Spectral gap of a quantum graph with 13 vertices and 19 wires

The wires are AB, AH, BI, DE, EF, EH, FI, FK, GJ, GL, HK, JK of length 1; AC, AD, BC, CI, DI, FG, JM of length 2. The Hamiltonian is −d²/dx², with ψ continuous and outgoing slopes that add up to zero at each vertex, so λ₁ = 0. Bound the gap λ₂. How far does it rise when two vertices are merged?

Bounds are rounded outwards (lower ones down, upper ones up). Percentages and ratios come from the printed bounds.

Cutting GL or JM disconnects the graph, so rearrangement compares it only with an interval of the same length 26 (Nicaise): λ₂ ≥ π²/676 ≥ 0.0146.

From above, take ψ linear on each wire, with A = −4, B = −5, C = −6, D = −3, E = −1, F = 1, G = 8, H = −1, I = −3, J = 8, K = 3, L = 9, M = 12.

wire | ℓ | ∫ψ′² | ∫ψ | ∫ψ²
AB | 1 | 1 | −9/2 | 61/3
AC | 2 | 2 | −10 | 152/3
AD | 2 | 1/2 | −7 | 74/3
AH | 1 | 9 | −5/2 | 7
BC | 2 | 1/2 | −11 | 182/3
BI | 1 | 4 | −4 | 49/3
CI | 2 | 9/2 | −9 | 42
DE | 1 | 4 | −2 | 13/3
DI | 2 | 0 | −6 | 18
EF | 1 | 4 | 0 | 1/3
EH | 1 | 0 | −1 | 1
FG | 2 | 49/2 | 9 | 146/3
FI | 1 | 16 | −1 | 7/3
FK | 1 | 4 | 2 | 13/3
GJ | 1 | 0 | 8 | 64
GL | 1 | 1 | 17/2 | 217/3
HK | 1 | 16 | 1 | 7/3
JK | 1 | 25 | 11/2 | 97/3
JM | 2 | 8 | 20 | 608/3
all | 26 | 124 | −4 | 2023/3

With its mean removed, λ₂ ≤ 124/(2023/3 − (−4)²/26) = 4836/26275 ≤ 0.1841.

On all such functions, ∫ψ′² − 0.18∫ψ² has the diagonal (2.64, 2.26, 1.14, 1.7, 2.82, 3.2, 2.26, 2.82, 2.64, 2.26, 2.82, 0.94, 0.38) and the off-diagonals −1.03 for ℓ = 1 and −0.56 for ℓ = 2. Of its pivots 2.64, 1.86, 0.695, 1.49, 2.11, 2.70, 2.14, 1.07, −3.90, 1.78, 2.10, 0.283, 0.012, one is negative, so these functions' gap exceeds 0.18. The rest of a general ψ vanishes at the vertices, adds its energy without a cross term, and costs at least π²/4. By Cauchy–Schwarz, 1/λ₂ ≤ 1/0.18 + 4/π², so λ₂ ≥ 0.1677. Dividing the wires into equal elements, the same two arguments give:

length | nodes | lower | upper | width/upper | time
1 | 20 | 0.1742 | 0.1774 | 1.8% | 2 ms
1/2 | 46 | 0.17468 | 0.17546 | 0.44% | 2 ms
1/4 | 98 | 0.17478 | 0.17498 | 0.11% | 6 ms
1/8 | 202 | 0.174811 | 0.174860 | 0.028% | 20 ms

On a wire of length ℓ, a solution of energy k² is fixed by its end values, which allows an exact count. The number of levels below k² is Σ⌊kℓ/π⌋ plus the number of negative Gaussian pivots of the vertex matrix with diagonal Σ cot kℓ and off-diagonals −1/sin kℓ.

Here every kℓ is below π, so only the pivots count.

k | pivots, A to M | count
0.41811 | 6.31, 4.44, 1.63, 3.55, 5.04, 6.45, 5.12, 2.51, −9.99, 4.25, 4.94, 0.671, 4.9×10⁻⁵ | 1
0.41812 | 6.31, 4.44, 1.63, 3.55, 5.04, 6.45, 5.12, 2.51, −9.99, 4.25, 4.94, 0.671, −4.9×10⁻⁵ | 2

The count alone gives 0.1748159 ≤ λ₂ ≤ 0.1748244, and its lower bound is 12 times the first one.

Merging is one constraint, so the new gap lies between λ₂ and λ₃. The same count gives λ₃ ≤ 0.4965, and is repeated for eight of the 78 pairs, starting where the trial ψ differs most.

merged | trial ψ at its vertices | new λ₂ ≥ | new λ₂ ≤ | change of midpoint
C with M | −6, 12 | 0.33192 | 0.33193 | +90%
B with J | −5, 8 | 0.45497 | 0.45498 | +160%
I with J | −3, 8 | 0.39100 | 0.39101 | +124%
A with K | −4, 3 | 0.25787 | 0.25788 | +48%
G with K | 8, 3 | 0.20079 | 0.20080 | +15%
A with H | −4, −1 | 0.19779 | 0.19780 | +13%
F with H | 1, −1 | 0.17972 | 0.17973 | +2.8%
G with J | 8, 8 | 0.17485 | 0.17486 | +0.02%

Among these, the largest rise is 160%, for B with J.